Traces of powers of H for a compass model in a field on an open chain of four sites

Each site has a spin ½ with Pauli matrices X, Y, Z, and a string is a product of these. From symmetries and four moments of the spectrum, bound the lowest eigenvalue E₀ of
  H = Z₁Z₂ + X₂X₃ + Z₃Z₄ − X₁ − 2X₂ − 2X₃ − X₄

Bounds are rounded outwards (lower ones down, upper ones up). Percentages come from the rounded numbers as printed.

Let τ be the trace divided by 16, which picks out the constant term. Then τ(H) = 0 and τ(H²) = 1 + 1 + 1 + 1 + 4 + 4 + 1 = 13. The commuting pairs give
  2(Z₁Z₂)(Z₃Z₄) = 2Z₁Z₂Z₃Z₄
  2(Z₁Z₂)(−2X₃) = −4Z₁Z₂X₃
  2(Z₁Z₂)(−X₄) = −2Z₁Z₂X₄
  2(X₂X₃)(−X₁) = −2X₁X₂X₃
  2(X₂X₃)(−2X₂) = −4X₃
  2(X₂X₃)(−2X₃) = −4X₂
  2(X₂X₃)(−X₄) = −2X₂X₃X₄
  2(Z₃Z₄)(−X₁) = −2X₁Z₃Z₄
  2(Z₃Z₄)(−2X₂) = −4X₂Z₃Z₄
  2(−X₁)(−2X₂) = 4X₁X₂
  2(−X₁)(−2X₃) = 4X₁X₃
  2(−X₁)(−X₄) = 2X₁X₄
  2(−2X₂)(−2X₃) = 8X₂X₃
  2(−2X₂)(−X₄) = 4X₂X₄
  2(−2X₃)(−X₄) = 4X₃X₄
so H² = 13 + 2Z₁Z₂Z₃Z₄ − 4Z₁Z₂X₃ − 2Z₁Z₂X₄ − 2X₁X₂X₃ − 4X₃ − 4X₂ − 2X₂X₃X₄ − 2X₁Z₃Z₄ − 4X₂Z₃Z₄ + 4X₁X₂ + 4X₁X₃ + 2X₁X₄ + 8X₂X₃ + 4X₂X₄ + 4X₃X₄. Pairing equal strings, τ(H³) = 8 − 2·(−4) − 2·(−4) = 24 and τ(H⁴) = 13² + 2² + 4² + 2² + 2² + 4² + 4² + 2² + 2² + 4² + 4² + 4² + 2² + 8² + 4² + 4² = 385.

By Samuelson's inequality, a value taken by a fraction w of a list is within √(variance·(1/w − 1)) of its mean. With w = 1/16, E₀ ≥ −√(13·15) = −√195 ≥ −13.9643.

The same inequality holds for the spectrum of (H − 2)². For (H − a)², the mean is τ(H²) + a² and the variance is τ(H⁴) − τ(H²)² − 4aτ(H³) + 4a²τ(H²). Here the mean is 13 + 4 = 17 and the variance is 385 − 169 − 192 + 208 = 232. So (E₀ − 2)² ≤ 17 + √(232·15) = 17 + 2√870, and E₀ ≥ −6.7174.

The best mixed state proportional to (H − b)² has as its energy the lower root of τ(H²)x² − τ(H³)x − τ(H²)². From 13x² − 24x − 169 = 0, E₀ ≤ −2.7987. To do better, take these blocks side by side (unnormalized, with Z = 1 on ↑):
  2|↑↑⟩ + 3|↑↓⟩ + 3|↓↑⟩ + 2|↓↓⟩ on sites 1 and 2, with ⟨X₁⟩ = ⟨X₂⟩ = 12/13, ⟨Z₁Z₂⟩ = −5/13
  2|↑↑⟩ + 3|↑↓⟩ + 3|↓↑⟩ + 2|↓↓⟩ on sites 3 and 4, with ⟨X₃⟩ = ⟨X₄⟩ = 12/13, ⟨Z₃Z₄⟩ = −5/13
A term's mean is the product of its parts' means in the blocks. This gives ⟨H⟩ = −5/13 + (12/13)·(12/13) − 5/13 − 12/13 − 2·(12/13) − 2·(12/13) − 12/13 = −922/169 ≤ −5.4556.

Hence −6.7174 ≤ E₀ ≤ −5.4556, a gap of 23% of the trial energy's depth below the spectrum's mean (at 0). Numerically (uncertified) E₀ ≈ −5.4647, so the lower bound has over 99% of the slack.